Free energy of the four-state Potts ferromagnet on the ruby lattice with two types of bond

The infinite ruby lattice has sites A to F in each cell (x,y). With a bare letter meaning cell 0, the bonds of type 1 are the translates of A–D(−1,0), A–E(0,−1), B–D, B–F(0,−1), C–E and C–F(−1,0); those of type 2 are the translates of A–B, A–C, B–C, D–E, D–F and E–F. Each site has one of the colours a, b, c, d, and δᵢⱼ is 1 for equal colours and 0 otherwise. The Boltzmann weight has a factor (4/3)^δᵢⱼ for each bond of type 1 and (5/2)^δᵢⱼ for each bond of type 2. Z sums these weights on a box of N sites with free boundaries. Bound p = lim (ln Z)/N, which is −βf per site.

Bounds are rounded outwards (lower ones down, upper ones up). Gaps and percentages come from the printed numbers.

The best product state found is uniform. By Gibbs–Bogoliubov, p is at least any state's entropy plus its mean log weight, here ln 4 + (1/4) ln(4/3) + (1/4) ln(5/2), so p ≥ 1.6872.

Order the sites by y, then x, then letter, and write the weight as a product of one factor W per site, which depends on that site and on a few earlier ones, its shield. Summing over the last site turns its W into a number R(shield), and so on backwards, so each site multiplies Z by between min R and max R. Moving a positive factor from some sites in one W to their translates in another leaves p unchanged, and can make R more even. Each site is numbered 0, and its shield 1, 2, … is the first k of its list, but always includes those before the semicolon, with which it interacts.
A: D(−1,0), E(0,−1); F(−1,0), F(0,−1), E(1,−1), F(1,−1), E(2,−1)
B: A, F(0,−1); F(−1,0), E(1,−1), F(1,−1), E(2,−1), E(−1,0)
C: B, A, F(−1,0); E(1,−1), F(1,−1), E(−1,0), E(2,−1)
D: B; C, E(1,−1), F(1,−1), E(2,−1), F(−1,0), F(2,−1)
E: D, C; F(1,−1), E(1,−1), F(−1,0), E(−1,0), E(2,−1)
F: E, D; F(1,−1), E(1,−1), E(2,−1), F(−1,0), F(2,−1)
Shield states are listed up to permuting the colours.

With nothing moved, only the sites that interact with site 0 matter.
A: W = (4/3)^(δ₀₁ + δ₀₂), so R(aa) = 16/9 + 3 = 43/9, R(ab) = 2×4/3 + 2 = 14/3.
B: W = (4/3)^δ₀₂ · (5/2)^δ₀₁, so R(aa) = 10/3 + 3 = 19/3, R(ab) = 5/2 + 4/3 + 2 = 35/6.
C: W = (4/3)^δ₀₃ · (5/2)^(δ₀₁ + δ₀₂), so R(aaa) = 25/3 + 3 = 34/3, R(aab) = 25/4 + 4/3 + 2 = 115/12, R(aba) = R(abb) = 10/3 + 5/2 + 2 = 47/6, R(abc) = 2×5/2 + 4/3 + 1 = 22/3.
D: W = (4/3)^δ₀₁, and R = 4/3 + 3 = 13/3 always.
E: W = (4/3)^δ₀₂ · (5/2)^δ₀₁, so R(aa) = 10/3 + 3 = 19/3, R(ab) = 5/2 + 4/3 + 2 = 35/6.
F: W = (5/2)^(δ₀₁ + δ₀₂), so R(aa) = 25/4 + 3 = 37/4, R(ab) = 2×5/2 + 2 = 7.
Hence 14/3 × 35/6 × 22/3 × 13/3 × 35/6 × 7 ≤ e^(6p) ≤ 43/9 × 19/3 × 34/3 × 13/3 × 19/3 × 37/4, and 1.745 ≤ p ≤ 1.896.

At k = 1, move factors from 1,2 of C to 0,1 of B and 1,2 of F to 0,1 of E.
A: W = (4/3)^(δ₀₁ + δ₀₂), so R(aa) = 16/9 + 3 = 43/9, R(ab) = 2×4/3 + 2 = 14/3.
B: W = (4/3)^(δ₀₁ + δ₀₂) · (5/2)^δ₀₁, so R(aa) = 40/9 + 3 = 67/9, R(ab) = 10/3 + 4/3 + 2 = 20/3.
C: W = (4/3)^(δ₀₃ − δ₁₂) · (5/2)^(δ₀₁ + δ₀₂), so R(aaa) = 25/4 + 3×3/4 = 17/2, R(aab) = 75/16 + 1 + 2×3/4 = 115/16, R(aba) = R(abb) = 10/3 + 5/2 + 2 = 47/6, R(abc) = 2×5/2 + 4/3 + 1 = 22/3.
D: W = (4/3)^δ₀₁, and R = 4/3 + 3 = 13/3 always.
E: W = (4/3)^(δ₀₁ + δ₀₂) · (5/2)^δ₀₁, so R(aa) = 40/9 + 3 = 67/9, R(ab) = 10/3 + 4/3 + 2 = 20/3.
F: W = (5/2)^(δ₀₁ + δ₀₂) · (3/4)^δ₁₂, so R(aa) = 75/16 + 3×3/4 = 111/16, R(ab) = 2×5/2 + 2 = 7.
Hence 14/3 × 20/3 × 115/16 × 13/3 × 20/3 × 111/16 ≤ e^(6p) ≤ 43/9 × 67/9 × 17/2 × 13/3 × 67/9 × 7, and 1.785 ≤ p ≤ 1.856.

At k = 2, move factors from 1,2 of C to 0,1 of B; 1,2 of E to 0,2 of D and 1,2 of F to 0,1 of E.
A: W = (4/3)^(δ₀₁ + δ₀₂), so R(aa) = 16/9 + 3 = 43/9, R(ab) = 2×4/3 + 2 = 14/3.
B: W = (4/3)^(δ₀₁ + δ₀₂) · (5/2)^δ₀₁, so R(aa) = 40/9 + 3 = 67/9, R(ab) = 10/3 + 4/3 + 2 = 20/3.
C: W = (4/3)^(δ₀₃ − δ₁₂) · (5/2)^(δ₀₁ + δ₀₂), so R(aaa) = 25/4 + 3×3/4 = 17/2, R(aab) = 75/16 + 1 + 2×3/4 = 115/16, R(aba) = R(abb) = 10/3 + 5/2 + 2 = 47/6, R(abc) = 2×5/2 + 4/3 + 1 = 22/3.
D: W = (4/3)^δ₀₁ · (9/8)^δ₀₂, so R(aa) = 3/2 + 3 = 9/2, R(ab) = 4/3 + 9/8 + 2 = 107/24.
E: W = (4/3)^(δ₀₁ + δ₀₂) · (5/2)^δ₀₁ · (8/9)^δ₁₂, so R(aa) = 320/81 + 3×8/9 = 536/81, R(ab) = 10/3 + 4/3 + 2 = 20/3.
F: W = (5/2)^(δ₀₁ + δ₀₂) · (3/4)^δ₁₂, so R(aa) = 75/16 + 3×3/4 = 111/16, R(ab) = 2×5/2 + 2 = 7.
Hence 14/3 × 20/3 × 115/16 × 107/24 × 536/81 × 111/16 ≤ e^(6p) ≤ 43/9 × 67/9 × 17/2 × 9/2 × 20/3 × 7, and 1.788 ≤ p ≤ 1.844.

Next, arbitrary moved factors are optimized for each side separately, the lower one by a local search. The upper bound is then the Markov entropy decomposition, which replaces the entropy per site by that of a site given its shield. Gaps are relative to Δ = p − 1.6873, the gain over uniformly random states, which is 0.118 at the midpoint of the best bounds.
k | shield states | p ≥ | p ≤ | gap/Δ | time
1 | 14 | 1.787 | 1.849 | 53% | 0.06 s
2 | 15 | 1.792 | 1.836 | 37% | 0.06 s
3 | 30 | 1.799 | 1.820 | 18% | 0.09 s
4 | 90 | 1.80555 | 1.80597 | 0.36% | 0.1 s
5 | 306 | 1.80563 | 1.80575 | 0.10% | 0.2 s
6 | 1,122 | 1.805663 | 1.805689 | 0.022% | 0.7 s
7 | 4,290 | 1.805668 | 1.805681 | 0.011% | 15 s

The Bethe approximation, 1.7848, lies 18% of Δ below the best lower bound. At k = 5, the upper bound is 1.896 with nothing moved, no better with one-site factors, 1.80686 with pairs, 1.80576 with triples and 1.80575 with four-site factors, as with all factors.

The local distribution that attains the k = 7 upper bound has, uncertified, ⟨δᵢⱼ⟩ = 0.317 on type 1 and ⟨δᵢⱼ⟩ = 0.528 on type 2, against 0.250 and 0.250 in the product state. With the weight (5/2)^(δᵢⱼ) changed to w^(δᵢⱼ), the bounds on p are these.
w | product state ≥ | k = 5 ≥ | k = 5 ≤
4/3 | 1.530 | 1.5468944 | 1.5469020
5/3 | 1.585 | 1.623633 | 1.623657
2 | 1.631 | 1.697926 | 1.697978
5/2 | 1.687 | 1.80563 | 1.80575
3 | 1.732 | 1.90879 | 1.90899
4 | 1.813 | 2.09993 | 2.10028
6 | 2.132 | 2.42104 | 2.42154